Bottom of the lowest band, from local energies, in a hexagonal lattice with plane group p6

A particle in the infinite continuum has H = −∇² + V, where

V = −3 C₁ + 2 C₂
C₁ = cos(2x − y) + cos(x − 2y) + cos(x + y)
C₂ = cos(3x − 2y) + cos(2x + y) + cos(x − 3y)

The coordinates are the phases bᵢ·r of the cell's reciprocal basis, so ∇² = ∂x² + ∂x∂y + ∂y², with energies in units of ħ²b₁²/2m. Reciprocal vectors G = (h, j) have integer entries, and |G|² = h² + hj + j². Bound the least energy E₀, which is measured from V's mean.

Bounds are rounded outwards (lower ones down, upper ones up). Percentages come from the printed numbers.

Term by term V ≥ −(3×3 + 2×3) = −15, and subdividing the cell proves V ≥ v = −12.1. To improve on E₀ ≥ −12.1, write H = (∇ + ∇S)†·(∇ + ∇S) + ε, with S real and periodic. Here ε = V + ∇²S − |∇S|² is the local energy of exp(−S). The first term is nonnegative and annihilates exp(−S), so min ε ≤ E₀ ≤ max ε (Barta).

Build S from C₁ and C₂. Each symmetrized wave C below has −∇²C = tC, so its coefficient in ∇Cᵢ·∇Cⱼ is that in CᵢCⱼ times (tᵢ + tⱼ − t)/2.

wave | t | size at most
C₁ | 3 | 3
C₂ | 7 | 3
C₃ = cos x + cos y + cos(x − y) | 1 | 3
C₄ = cos 2x + cos 2y + cos(2x − 2y) | 4 | 3
C₅ = cos(3x − y) + cos(2x − 3y) + cos(x + 2y) | 7 | 3
C₆ = cos 3x + cos 3y + cos(3x − 3y) | 9 | 3
C₇ = cos(4x − 2y) + cos(2x − 4y) + cos(2x + 2y) | 12 | 3
C₈ = cos(4x − y) + cos(3x − 4y) + cos(x + 3y) | 13 | 3
C₉ = cos 4x + cos 4y + cos(4x − 4y) | 16 | 3
C₁₀ = cos(5x − 3y) + cos(3x + 2y) + cos(2x − 5y) | 19 | 3
C₁₁ = cos(5x − y) + cos(4x − 5y) + cos(x + 4y) | 21 | 3
C₁₂ = cos(6x − 4y) + cos(4x + 2y) + cos(2x − 6y) | 28 | 3

C₁² = 3/2 + C₁ + C₆ + (1/2) C₇, so |∇C₁|² = 9/2 + (3/2) C₁ − (3/2) C₆ − (3/2) C₇
C₁C₂ = (1/2) C₃ + (1/2) C₄ + (1/2) C₅ + (1/2) C₈ + (1/2) C₉ + (1/2) C₁₀, so ∇C₁·∇C₂ = (9/4) C₃ + (3/2) C₄ + (3/4) C₅ − (3/4) C₈ − (3/2) C₉ − (9/4) C₁₀
C₂² = 3/2 + C₂ + C₁₁ + (1/2) C₁₂, so |∇C₂|² = 21/2 + (7/2) C₂ − (7/2) C₁₁ − (7/2) C₁₂

For S = s₁C₁ + s₂C₂, ε has mean −4.5 s₁² − 10.5 s₂², and its terms include C₁ times −3 − 3 s₁ − 1.5 s₁² and C₂ times 2 − 7 s₂ − 3.5 s₂².

The coefficients −1 and 2/7 would make ∇²S cancel V. Tuned for a term-by-term estimate, S = 0.25 C₂ gives
ε = −0.65625 − 3 C₁ + 0.03125 C₂ + 0.21875 C₁₁ + 0.21875 C₁₂.
The waves add up to at most 10.407 in size, so E₀ ≥ −11.07.

Tuned for the true minimum, S = −0.58 C₁ + 0.093 C₂ gives
ε = −1.6046145 − 1.7646 C₁ + 1.3187285 C₂ + 0.24273 C₃ + 0.16182 C₄ + 0.08091 C₅ + 0.5046 C₆ + 0.5046 C₇ − 0.08091 C₈ − 0.16182 C₉ − 0.24273 C₁₀ + 0.0302715 C₁₁ + 0.0302715 C₁₂.
Subdivision proves −6.29 ≤ ε ≤ 4.5 everywhere.

Since min ε is concave in S, it can be maximized numerically, and then proved by subdivision. The listed waves join S in order of their terms' sizes in the last ε above. The shortfall is measured from the upper end of −5.75781 ≤ E₀ ≤ −5.75780, which Ritz's method and a Schur complement give in 453 fully symmetric functions (the ground state is positive, so it has that symmetry).

waves in S | rounded coefficients of C₁, C₂ | E₀ ≥ | relative shortfall | time
C₁ and C₂ | −0.58, 0.093 | −6.29 | 9.2% | 22 ms
+ C₆, C₇ | −0.75, 0.10 | −5.95 | 3.3% | 87 ms
+ C₃, C₄, C₁₀ | −0.52, 0.11 | −5.88 | 2.1% | 0.2 s
+ C₅, C₈, C₉, C₁₁, C₁₂ | −0.62, 0.050 | −5.797 | 0.68% | 0.4 s
+ 12 more from the previous row's ε | −0.62, 0.071 | −5.7655 | 0.13% | 4.3 s

The dual of the first row minimizes the energy over densities subject only to the uncertainty relation ⟨−∇²⟩ ≥ (9/4) ⟨C₁⟩²/⟨9/2 + (3/2) C₁ − (3/2) C₆ − (3/2) C₇⟩ and those for other mixtures of C₁ and C₂. These means are uncertified:

mean of | relaxed density | ground state
C₁ | 2.3 | 2.3
C₂ | −0.84 | −0.84
−∇² | 2.2 | 2.7

Second-order perturbation theory gives −3²×(3/2)/3 − 2²×(3/2)/7 ≈ −5.357, which is provably too high, by about 7.0% of |E₀|.